Building the Kantorovich potential of three electrons on 6 sites of a simple cubic lattice

A finite lattice model has three electrons, at most one per site. The sites are A (0,0,0), B (0,2,0), C (0,3,0), D (0,0,1), E (1,1,1), F (0,1,2). The Coulomb pair energy 120/r is rounded to w = 120, 85, 69, 60, 54, 49, 42, 40, 38 at squared distances r² = 1, 2, 3, 4, 5, 6, 8, 9, 10. The mean occupations are ρ = A 0.8, B 0.5, C 0.25, D 0.6, E 0.35, F 0.5. A plan is a mixture of configurations (lists of occupied sites) with these means, and V is the least mean repulsion of any plan. No quantum state with these occupations has less.

The pair energies are
   B   C   D  E  F
A 60  40 120 69 54
B    120  54 69 54
C         38 49 42
D            85 85
E               85

Given any potential u on the sites, call a configuration's repulsion minus its sum of u its net energy. If c is the lowest of the 20 net energies, averaging gives V ≥ c + Σ u_i ρ_i. Start from the Hartree potential Σ_{j≠i} w_ij ρ_j, rounded: u = A 163, B 162, C 153, D 205, E 195, F 161. The lowest is CDE, with c = 172 − 153 − 205 − 195 = −381, so V ≥ −381 + 521.4 = 140.4.

If every lowest configuration has at most k electrons in a set S, but ρ(S) > k, raising u on S by δ gains δ(ρ(S) − k), until a fuller configuration ties. Each step scans many sets for an S with a large gain. It lists the configurations that are lowest, then one that ties with them soonest and its present net energy.
1. S = ABF has ρ = 1.8 but gets none from CDE. ACF has 2 there, at 136 − 163 − 153 − 161 = −341, so δ = 40/2 = 20. Now u = (183, 182, 153, 205, 195, 181), c = −381, V ≥ 176.4.
2. S = AD has ρ = 1.4 but gets 1 from ACF, CDE. ACD has 2 there, at 198 − 183 − 153 − 205 = −343, so δ = 38. Now u = (221, 182, 153, 243, 195, 181), c = −419, V ≥ 191.6.
3. S = ADEF has ρ = 2.25 but gets 2 from ACD, ACF, CDE. AEF has 3 there, at 208 − 221 − 195 − 181 = −389, so δ = 30. Now u = (251, 182, 153, 273, 225, 211), c = −479, V ≥ 199.1.
4. S = BDF has ρ = 1.6 but gets 1 from ACD, ACF, AEF, CDE. ABF has 2 there, at 168 − 251 − 182 − 211 = −476, so δ = 3. Now u = (251, 185, 153, 276, 225, 214), c = −482, V ≥ 200.9.
5. S = ABDE has ρ = 2.25 but gets at most 2 from ABF, ACD, ACF, ADF, AEF, BDF, CDE. ABD has 3 there, at 234 − 251 − 185 − 276 = −478, so δ = 4. Now u = (255, 189, 153, 280, 229, 214), c = −490, V ≥ 201.9.

The lowest configurations can now be mixed into ρ, and such a plan attains the bound:
probability | configuration | repulsion | sum of u
0.4 | ABF | 60 + 54 + 54 = 168 | 658
0.25 | ADE | 120 + 69 + 85 = 274 | 764
0.15 | ACD | 40 + 120 + 38 = 198 | 688
0.1 | BDF | 54 + 54 + 85 = 193 | 683
0.1 | CDE | 38 + 49 + 85 = 172 | 662
Hence V = 0.4·168 + 0.25·274 + 0.15·198 + 0.1·193 + 0.1·172 = 201.9, which is 58.86 below the mean field, Σ_{i<j} w_ij ρ_i ρ_j ≈ 260.76. Relative to that 58.86, the gap was 104% initially, 43% after step 1, 4.8% after step 3 and 1.7% after step 4.

Since c doesn't depend on ρ, the same u is a tangent bound for every other density:
charge moved | tangent bound | exact | an optimal plan
0.1 from B to C | 201.9 − 0.1·36 = 198.3 | 198.3 | 0.3 ABF + 0.25 ACD + 0.15 ADE + 0.1 AEF + 0.1 BDF + 0.1 CDE
0.2 from E to B | 201.9 − 0.2·40 = 193.9 | 193.9 | 0.4 ABF + 0.25 ACD + 0.1 ABD + 0.1 BDE + 0.1 BDF + 0.05 ADE
0.35 from E to F | 201.9 − 0.35·15 = 196.65 | 197.05 | 0.3 ABF + 0.25 ADF + 0.2 BDF + 0.15 ACD + 0.1 ACF
0.4 from A to F | 201.9 − 0.4·41 = 185.5 | 186.1 | 0.5 BDF + 0.25 AEF + 0.15 ACF + 0.1 CDE